Bazley's bounds for two particles on a 3-sphere, with van der Waals repulsion

Two spin-½ fermions on the surface of a 3-sphere in ℝ⁴ have H = −½(∇₁² + ∇₂²) + V, with V = 100/r⁶ along the chord r, for unit radius. E is the lowest level of symmetry ³P°, whose states are functions of r times z₁ − z₂.

Bounds are rounded outwards (lower ones down, upper ones up). Gaps come from the printed numbers.

Write the state as f(r) times the free state with orbital momenta 0 and 1. On f, H = 3/2 + K + V, and means ⟨…⟩ have the weight r⁴(4 − r²)^(1/2) on [0, 2]. Here Krᵏ = ¼k(k + 6) rᵏ − k(k + 3) rᵏ⁻², so Kr² = −10 + 4r². ⟨Krᵏ⟩ = 0 gives ⟨r²⟩ = 5/2, ⟨r⁴⟩ = 7, ⟨r⁶⟩ = 21, ⟨r⁸⟩ = 66 and ⟨r¹⁰⟩ = 429/2.

K has eigenfunctions f₀ = 1 and f₁ = 1 − (2/5)r², at 0 and 4, and ⟨f₁²⟩ = ⟨1 − (4/5)r² + (4/25)r⁴⟩ = 1 − 2 + 28/25 = 3/25. If P projects on the first n, Schwarz's inequality gives Bazley's V ≥ P(PV⁻¹P)⁻¹P. K plus this smaller operator is an n × n matrix with all other levels untouched, so its levels are lower bounds. V⁻¹ = r⁶/100 needs
⟨f₀|r⁶|f₀⟩ = ⟨r⁶⟩ = 21
⟨f₀|r⁶|f₁⟩ = ⟨r⁶ − (2/5)r⁸⟩ = 21 − 132/5 = −27/5
⟨f₁|r⁶|f₁⟩ = ⟨r⁶ − (4/5)r⁸ + (4/25)r¹⁰⟩ = 21 − 264/5 + 858/25 = 63/25.
Normalized, V⁻¹ ≈ [[0.2100, −0.1559], [−0.1559, 0.2100]], which is inverted before rounding.
n = 1 gives the level 100/21 ≈ 4.762, but f₁ stays at 4, so only E − 3/2 ≥ 4.
For n = 2, inverting and adding K gives [[10.6061, 7.8730], [7.8730, 14.6061]], with lowest eigenvalue 12.6061 − √(2² + 7.8730²) ≈ 4.483 < 10, so E − 3/2 ≥ 4.483.

Against the weight's r⁴, ⟨r⁻⁶⟩ diverges, so first-order theory gives no upper bound. Here are the bounds on E − 3/2, with gaps relative to V's shift of this level, about 4.66.
n | lower | below the final upper bound
1 | 4.000 | 14%
2 | 4.483 | 3.8%
4 | 4.6583 | 0.034%
8 | 4.659856 | 0.00048%
16 | 4.659878154 | 8.6×10⁻⁷%
32 | 4.659878161 | 7.1×10⁻⁷%
Inner projections and Rayleigh–Ritz on 16 powers of r, odd ones included and the trial ones starting at r (0.11 s), give 4.659878156 ≤ E − 3/2 ≤ 4.659878194. Altogether 6.159878161 ≤ E ≤ 6.159878194.